A sum of squares for three coupled anharmonic coordinates

(a) A particle in three dimensions has H = −∇² + V with V = x⁴/4 + 4x²y² − x²z²/2 + 4y⁴ + y²z²/2 + 4z⁴ − z²/4 (ħ²/2m = 1). E₀ is its lowest energy. Enclose E₀ between a sum of squares and a Gaussian.
(b) As in (a), with V = 2x⁴ + 4x²y² − x²z²/2 + 4y⁴ + y²z²/2 + 4z⁴ − z²/4.
(c) As in (a), with V = 4x⁴ + 4x²y² − x²z²/2 + 4y⁴ + y²z²/2 + 4z⁴ − z²/4.

Bounds are rounded outwards (lower ones down, upper ones up). Gaps and percentages come from the rounded numbers as printed.

(a) For any real vector field W, H = ΣAᵢ†Aᵢ + U with Aᵢ = ∂ᵢ + Wᵢ and U = V + div W − |W|². So E₀ ≥ min U.

W = (x, y, z) has div W = 3 and |W|² = x² + y² + z², so
  U = x⁴/4 + 4x²y² − x²z²/2 + 4y⁴ + y²z²/2 + 4z⁴ − x² − y² − 5z²/4 + 3
    = (1/4)(x² + 2y² − z² − 2)² + 3(y² − z²/12)² + (179/48)(z² − 54/179)² + 3x²y² + 2y²z² + y² + 1189/716
and E₀ ≥ 1189/716 > 1.66.

W = (3x/4, 7y/4, 3z/2) has div W = 4 and |W|² = 9x²/16 + 49y²/16 + 9z²/4, so
  U = x⁴/4 + 4x²y² − x²z²/2 + 4y⁴ + y²z²/2 + 4z⁴ − 9x²/16 − 49y²/16 − 5z²/2 + 4
    = (1/4)(x² + 7y²/2 − z² − 9/8)² + (15/16)(y² + 6z²/5 − 7/12)² + (12/5)(z² − 35/96)² + 9x²y²/4 + 2339/768
and E₀ ≥ 2339/768 > 3.04.

Upper bound. Let ψ² be Gaussian with variances (α, β, δ) and mean 0, so that its kinetic energy is 1/(4α) + 1/(4β) + 1/(4δ). Here ⟨V⟩ = 3α²/4 + 4αβ − αδ/2 + 12β² + βδ/2 + 12δ² − δ/4. With α = 2/5, β = 1/5 and δ = 1/5, E₀ ≤ (5/8 + 5/4 + 5/4) + (3/25 + 8/25 − 1/25 + 12/25 + 1/50 + 12/25 − 1/20) = 891/200 < 4.46.

So 3.04 ≤ E₀ ≤ 4.46, a gap of 33% of the zero-point energy (4.35). Numerically (uncertified) E₀ ≈ 4.344. On the same scale the lower bounds 1.66 and 3.04 miss it by 62% and 30%, and the upper by 2.7%.

(b) W = (3x/2, 3y/2, 3z/2) has div W = 9/2 and |W|² = 9x²/4 + 9y²/4 + 9z²/4, so
  U = 2x⁴ + 4x²y² − x²z²/2 + 4y⁴ + y²z²/2 + 4z⁴ − 9x²/4 − 9y²/4 − 5z²/2 + 9/2
    = 2(x² + y² − z²/8 − 9/16)² + 2y⁴ + (127/32)(z² − 89/254)² + y²z² + 1717/508
and E₀ ≥ 1717/508 > 3.37.

W = (3x/2, 2y, 3z/2) has div W = 5 and |W|² = 9x²/4 + 4y² + 9z²/4, so
  U = 2x⁴ + 4x²y² − x²z²/2 + 4y⁴ + y²z²/2 + 4z⁴ − 9x²/4 − 4y² − 5z²/2 + 5
    = 2(x² + y² − z²/8 − 9/16)² + 2(y² + z²/8 − 7/16)² + (63/16)(z² − 41/126)² + y²z²/2 + 899/252
and E₀ ≥ 899/252 > 3.56.

Upper bound. Here ⟨V⟩ = 6α² + 4αβ − αδ/2 + 12β² + βδ/2 + 12δ² − δ/4. With α = 3/10, β = 1/5 and δ = 1/5, E₀ ≤ (5/6 + 5/4 + 5/4) + (27/50 + 6/25 − 3/100 + 12/25 + 1/50 + 12/25 − 1/20) = 376/75 < 5.02.

So 3.56 ≤ E₀ ≤ 5.02, a gap of 30% of the zero-point energy (4.88). Numerically (uncertified) E₀ ≈ 4.872. On the same scale the lower bounds 3.37 and 3.56 miss it by 31% and 27%, and the upper by 3.0%.

(c) W = (5x/3, 5y/3, 5z/3) has div W = 5 and |W|² = 25x²/9 + 25y²/9 + 25z²/9, so
  U = 4x⁴ + 4x²y² − x²z²/2 + 4y⁴ + y²z²/2 + 4z⁴ − 25x²/9 − 25y²/9 − 109z²/36 + 5
    = 4(x² + y²/2 − z²/16 − 25/72)² + 3(y² + z²/8 − 25/108)² + (63/16)(z² − 218/567)² + 38527/10206
and E₀ ≥ 38527/10206 > 3.77.

Upper bound. Here ⟨V⟩ = 12α² + 4αβ − αδ/2 + 12β² + βδ/2 + 12δ² − δ/4. With α = 1/5, β = 1/5 and δ = 1/5, E₀ ≤ (5/4 + 5/4 + 5/4) + (12/25 + 4/25 − 1/50 + 12/25 + 1/50 + 12/25 − 1/20) = 53/10 = 5.3.

So 3.77 ≤ E₀ ≤ 5.30, a gap of 29% of the zero-point energy (5.19). Numerically (uncertified) E₀ ≈ 5.182. On the same scale the lower bound misses it by 27%, and the upper by 2.3%.